Frustrating spins 1/2 on a 10-site fragment of the face-centred cubic lattice

All 10 sites have spin s = 1/2. H = Σ J Sᵢ·Sⱼ over 16 bonds:
J = 1 on 1–3, 1–4, 2–5, 2–6, 3–7, 3–8, 4–7, 4–9, 5–8, 5–10, 6–9, 6–10
J = x on 7–8, 7–9, 8–10, 9–10
As x rises from 0, bound the first point x* at which the ground state's total spin changes.

Bounds are rounded outwards (lower ones down, upper ones up), and the intercepts and slopes of the states' lines are rounded up. Percentages come from the printed bounds.

Write H = A + xB. For x ≤ 0, Lieb–Mattis applies to the sublattices {1,2,7,8,9,10} and {3,4,5,6}, of spins 6×1/2 = 3 and 4×1/2 = 2, so S = 1. Let E be the lowest energy with S = 1, and F that of the other 5 sectors. Certified diagonalization (<0.1 s) gives, at x = 0:
S | multiplets | energy ≥ | slope ⟨B⟩ ≤
0 | 42 | −4.246 | −0.079
1 | 90 | −4.807 | 0.802
2 | 75 | −3.564 | 0.833
3 | 35 | −1.809 | 0.898
4 | 9 | 0.499 | 1.001
The one sector left out has energy ≥ 2.999.

Split B into solvable pieces, with S(…) summing spins:
  S(7,10)·S(8,9) ≥ −1×(1 + 1) = −2
So B ≥ −2. By Weyl, F ≥ −4.246 − 2x while E's state at x = 0 gives E ≤ −4.806 + 0.802x, so x* ≥ 0.56/2.802 ≥ 0.199.

E and F are concave, so they lie above their chords and below their states' lines ⟨A⟩ + x⟨B⟩. The spin holds while one of E's lines is under F's chords, and has changed once one of F's lines is under E's chords. A coarse scan first finds the spin changed at x = 1, so start there.
x = 1: E ≥ −4.283 with line −3.636 − 0.645x, and F ≥ −4.548 (S = 0) with line −3.31 − 1.237x.
  −4.806 + 0.802x minus F's chord is −0.56 at 0 and 0.544 at 1, so x* ≥ 1×0.56/1.104 ≥ 0.50.
  −3.31 − 1.237x minus E's chord is 1.497 at 0 and −0.264 at 1, so x* ≤ 1×1.497/1.761 ≤ 0.86.
x = 0.7: E ≥ −4.314 with line −4.668 + 0.508x, and F ≥ −4.326 (S = 0) with line −4.21 − 0.164x.
  −4.668 + 0.508x minus F's chord is −0.422 at 0 and 0.0136 at 0.7, so x* ≥ 0.7×0.422/0.4356 ≥ 0.6781.
  −4.21 − 0.164x minus E's chord is 0.597 at 0 and −0.0108 at 0.7, so x* ≤ 0.7×0.597/0.6078 ≤ 0.6876.
x = 0.685: E ≥ −4.3211 with line −4.6811 + 0.5257x, and F ≥ −4.3228 (S = 0) with line −4.2124 − 0.1611x.
  −4.6811 + 0.5257x minus F's chord is −0.4351 at 0 and 0.0018045 at 0.685, so x* ≥ 0.685×0.4351/0.4369045 ≥ 0.6821.
  −4.2124 − 0.1611x minus E's chord is 0.5946 at 0 and −0.0016535 at 0.685, so x* ≤ 0.685×0.5946/0.5962535 ≤ 0.6832.

So 0.6821 ≤ x* ≤ 0.6832. The width is 0.16% of the lower end, and Weyl's bound reached 29% of that end. To first order in x, S = 0 would cross at (−4.246 + 4.807)/(0.802 + 0.079) ≈ 0.637. Classical spins start to cant near 0.500. Further diagonalization finds a ground state with S = 0 at x = 0.685, 1, 1.5, 2, 3, 5 and 10.